Smearing bounds for a quantum plasma of three species

Point charges Z fill space on a rigid background of charge density −3/(4πr_s³), with Coulomb forces, in Hartree units. We bound the ground-state energy per particle, ε, at r_s = 0.08, 0.1, 1 and 15.

Species | Fixed share | Z | Mass | Statistics
A | 0.5 | 2 | 1 | Fermi, four flavours
B | 0.1 | 4 | 4 | Fermi, two flavours
C | 0.4 | 5 | 5 | Fermi, four flavours

Bounds are rounded outwards (lower ones down, upper ones up), and each species' trial energy is rounded up. Gaps come from the printed numbers.

Following Lieb and Narnhofer, smear each charge over a radius R, with a share Q(y) of it within yR. By Newton's theorem that lowers the repulsion, and with the self-energies Z²α/R added the electrostatic energy is positive. Here α = (1 + ∫₀¹Q²/y² dy)/2. The background costs ZβR²/(2r_s³) more, with β = ∫₀¹y² dQ. The best R = r_s∛(Zα/β) bounds the potential energy by −cZ^(5/3)/r_s, where c = (3/2)∛(α²β).

(a) The density ∝ (1 − y²)³ has Q = (105/16)y³ − (189/16)y⁵ + (135/16)y⁷ − (35/16)y⁹, so Q²/y² = (11025/256)y⁴ − (19845/128)y⁶ + (64071/256)y⁸ − (14595/64)y¹⁰ + (31455/256)y¹² − (4725/128)y¹⁴ + (1225/256)y¹⁶. Then 2α = 1 + 2205/256 − 2835/128 + 7119/256 − 14595/704 + 31455/3328 − 315/128 + 1225/4352 = 4410/2431, and β = 63/16 − 135/16 + 105/16 − 315/176 = 3/11. So ∛(α/β) = 1.493 and c ≤ 0.9115.

(b) The density ∝ y(1 + 3y)(1 − y) has Q = (5/3)y⁴ + (8/3)y⁵ − (10/3)y⁶, so Q²/y² = (25/9)y⁶ + (80/9)y⁷ − 4y⁸ − (160/9)y⁹ + (100/9)y¹⁰. Then 2α = 1 + 25/63 + 10/9 − 4/9 − 16/9 + 100/99 = 898/693, and β = 10/9 + 40/21 − 5/2 = 65/126. So ∛(α/β) = 1.079 and c ≤ 0.9008.

(c) The density ∝ (1 − y⁴)/y has Q = (3/2)y² − (1/2)y⁶, so Q²/y² = (9/4)y² − (3/2)y⁶ + (1/4)y¹⁰. Then 2α = 1 + 3/4 − 3/14 + 1/44 = 120/77, and β = 3/4 − 3/8 = 3/8. So ∛(α/β) = 1.276 and c ≤ 0.9160.

The uniform ball has α = β = 3/5 and c = 9/10, the best of these. Here ⟨Z^(5/3)⟩ = 0.5 × 3.17480 + 0.1 × 10.0794 + 0.4 × 14.6201 = 8.44338, which one radius for all would raise to ∛(⟨Z²⟩²⟨Z⟩) = ∛(13.6² × 3.4) = 8.56746. Ideal Fermi seas bound the kinetic energy by (0.5 × 0.193932 + 0.1 × 0.0263207 + 0.4 × 0.0334252)/r_s² = 0.112968/r_s². From above, fermions take the best of a Fermi sea, a polarized one and a polarized determinant of Gaussians on a bcc lattice. The species are either mixed but independent, or apart in neutral domains, and the table has each one's energy per particle.

r_s | 0.08 | 0.1 | 1 | 15
ε ≥, uniform balls of one radius | −78.74 | −65.82 | −7.598 | −0.5136
ε ≥, (a) | −78.56 | −65.67 | −7.584 | −0.5126
ε ≥, (b) | −77.43 | −64.77 | −7.493 | −0.5066
ε ≥, (c) | −79.03 | −66.05 | −7.622 | −0.5152
ε ≥, uniform balls with R ∝ ∛Z | −77.34 | −64.70 | −7.487 | −0.5062
A mixed | 20.71 (sea) | 11.72 (sea) | −0.738 (crystal) | −0.1062 (crystal)
B mixed | −32.69 (crystal) | −28.02 (crystal) | −3.909 (crystal) | −0.2859 (crystal)
C mixed | −86.46 (crystal) | −73.38 (crystal) | −9.824 (crystal) | −0.7107 (crystal)
ε ≤, mixed | −27.49 | −26.29 | −4.689 | −0.3659
A apart | 54.09 (sea) | 32.31 (sea) | −0.727 (polarized) | −0.1529 (crystal)
B apart | −46.72 (crystal) | −43.26 (crystal) | −7.527 (crystal) | −0.5762 (crystal)
C apart | −97.75 (crystal) | −83.69 (crystal) | −11.595 (crystal) | −0.8466 (crystal)
ε ≤, apart | −16.72 | −21.64 | −5.754 | −0.4727
best gap/(0.9⟨Z^(5/3)⟩/r_s) | 52% | 51% | 23% | 6.6%